Ground-state conditions on ⟨X⟩ for the transverse-field Ising ferromagnet on the rutile net, J = (−1, −1), h = 1.2

Spins 1/2 with Pauli matrices X, Y, Z sit on the infinite rutile net (six- and three-coordinated sites). Its 3D cell has six sites (A1, A2, B1 to B4), and B3(−1,1,0) is B3 shifted by (−1,1,0) cells. Each cell's twelve bonds form two symmetry classes:
class 1, J₁ = −1: A1–B1, A1–B4, A2–B2, A2–B3(−1,1,0) (making three-site paths)
class 2, J₂ = −1: A1–B2, A1–B2(0,0,−1), A1–B3, A1–B3(0,0,−1), A2–B1(−1,0,0), A2–B1(−1,0,1), A2–B4(0,1,0), A2–B4(0,1,1) (making one-dimensional strands)
H = Σ J ZᵢZⱼ − h Σ Xᵢ counts each bond once, with h = 1.2. Bound x(A), the mean of ⟨X⟩ over the A sites, from both sides, for every periodic state that has the least energy per site, e.

Bounds and ranges are rounded outwards (lower ends down, upper ends up). Widths and percentages come from the printed numbers.

Let z₁, z₂ be the means of ⟨ZZ⟩ over each class and x(A), x(B) those of ⟨X⟩ over each letter's sites. Then e = −(2/3)z₁ − (4/3)z₂ − 0.4 x(A) − 0.8 x(B). A ground state is stationary, ⟨[H, O]⟩ = 0 for any local O. It is also stable, ⟨P†[H, P]⟩ ≥ 0, as no local operator P can lower its energy (Bratteli–Kishimoto–Robinson). Both conditions are linear in the state, so they survive averaging over symmetries.

Call A1 site 0 and its neighbours B1, B4, B2, B3, B2(0,0,−1), B3(0,0,−1) sites 1 to 6. Then
  [H, Z₀]/2i = 1.2 Y₀
  [H, Y₀]/2i = −1.2 Z₀ + X₀Z₁ + X₀Z₂ + X₀Z₃ + X₀Z₄ + X₀Z₅ + X₀Z₆
For P = aZ₀ + ibY₀, stability reads a²(1.2 x(A)) + 2ab(1.2) + b²(1.2 x(A) + 2z₁ + 4z₂) ≥ 0 for all real a and b. So x(A) > 0 and, since |⟨ZZ⟩| ≤ 1, the determinant gives 1.2 x(A)² + 6x(A) ≥ 1.2. That alone proves x(A) ≥ 0.192.
Stationarity of Y₀Z₁, with equivalent strings merged, is
  x(A) + 1.2 ⟨Y₀Y₁⟩ − 1.2 z₁ + ⟨X₀Z₁Z₂⟩ + 4⟨X₀Z₁Z₃⟩ = 0.

Any state bounds e from above. These repeat a unit along the given cell vectors, perhaps with commuting or disjoint gates on top, so that interval arithmetic can evaluate them on the infinite lattice.
optimized unit | repeated by | e ≤
six unentangled spins | (1,0,0) (0,1,0) (0,0,1) | −2.1967
six spins with 12 commuting gates exp(−iθSᶻSᶻ), one a bond, in local axes | (1,0,0) (0,1,0) (0,0,1) | −2.1976
one 12-site cluster | (1,0,0) (0,1,1) (0,1,−1) | −2.1972
one 12-site cluster joined by three 4-site gates | (1,0,0) (0,1,1) (0,1,−1) | −2.1976

The matrix ⟨P†Q⟩ over any list of operators is positive semidefinite in every state. A ground state averaged over symmetries keeps its energy, so entries can be equated under translations and 16 point operations, and many vanish or coincide by spin symmetries and time reversal. Optimizing over the remaining entries, or moments, is a semidefinite program, whose dual certificate is verified in interval arithmetic. Lists are centred on A1 and B1, with 1 included, and reach is the sum of an operator's sites' distances from the centre, in bonds. This positivity uses X, Y, Z to reach 2 (51+54); H's own bond strings to reach 1 (6+3); other Pauli strings on bonds to reach 1 (48+24); products of spins two steps apart to reach 2 (225+153). Stability uses X, Y, Z to reach 1 (21+12); bond strings to reach 1 (54+27). The equations come from those short products O of two listed operators whose commutator needs no new moment. Each row minimizes and maximizes x(A), and also e where no trial energy is assumed.
row | constraints | moments | equations | x(A) | width, of the possible 2 | e | seconds for x(A)
1 | positivity, and e at most the unentangled state's | 1430 | 0 | 0.175 to 0.265 | 4.5% | ≥ −2.1986 | 6
2 | positivity, and e at most the best trial state's | 1430 | 0 | 0.188 to 0.252 | 3.2% | ≥ −2.1986 | 6
3 | positivity and stationarity, with no trial state | 1430 | 41 | −0.985 to 0.985 | 99% | −2.1985 to 2.1985 | 4
4 | row 3, and stability for P on one site | 1430 | 41 | 0.211 to 0.825 | 31% | −2.1985 to −1.2319 | 5
5 | row 3, and stability for sums of one-site operators | 1430 | 41 | 0.211 to 0.782 | 29% | −2.1985 to −1.3352 | 5
6 | row 5, with bond strings in those sums | 1430 | 41 | 0.215 to 0.736 | 26% | −2.1984 to −1.4777 | 9
7 | row 6 without stationarity | 1430 | 0 | 0.215 to 0.755 | 27% | −2.1986 to −1.4515 | 5
8 | row 6, and e at most the best trial state's | 1430 | 41 | 0.215 to 0.222 | 0.35% | ≥ −2.1984 | 5
9 | row 8 with longer lists | 2599 | 233 | 0.215 to 0.220 | 0.25% | ≥ −2.1980 | 48

Row 9 takes H's own bond strings to reach 3 (18+18); three-spin products to reach 2 (405+81) for positivity and X, Y, Z to reach 2 (51+54) for stability. The trial energy alone (row 2) leaves a window of 0.064, stability and stationarity alone (row 6) leave 0.521, and together (row 8) they leave 0.007. With no wavefunction at all, the conditions prove e ≤ −1.4777, which is weaker than even the unentangled state.

The rows' certificates aren't printed. Row 9 gives the best lower bound on e, and a trial state the best upper one. So −2.1980 ≤ e ≤ −2.1976. Quantum Monte Carlo on 768 sites at temperature 1/10 gives an uncertified −2.1979 ± 0.0004.
The result is 0.215 ≤ x(A) ≤ 0.220, from row 9. The unentangled state has 0.211, which is ruled out, and the best trial state has 0.216. Row 8 also bounds other symmetry-averaged means:
mean | proved range
z₁ | 0.899 to 0.904
z₂ | 0.899 to 0.904
x(B) | 0.381 to 0.387
ZZ on A1–A1(0,0,1) (2 steps apart) | 0.948 to 0.953
ZZ on A1–A2 (2 steps apart) | 0.948 to 0.953
ZZ on A1–B1(−1,0,0) (3 steps apart) | 0.895 to 0.904

At other fields, row 6 needs no trial state to give:
h | x(A) | e | width of e's range, relative to its lower end
0.45 | 0.075 to 0.559 | −2.0281 to −0.7744 | 62%
0.7 | 0.119 to 0.622 | −2.0679 to −1.0069 | 51%
0.95 | 0.166 to 0.683 | −2.1247 to −1.2447 | 41%
1.45 | 0.269 to 0.780 | −2.2890 to −1.7083 | 25%
1.7 | 0.327 to 0.816 | −2.3964 to −1.9386 | 19%
2.2 | 0.457 to 0.870 | −2.6622 to −2.4025 | 9.8%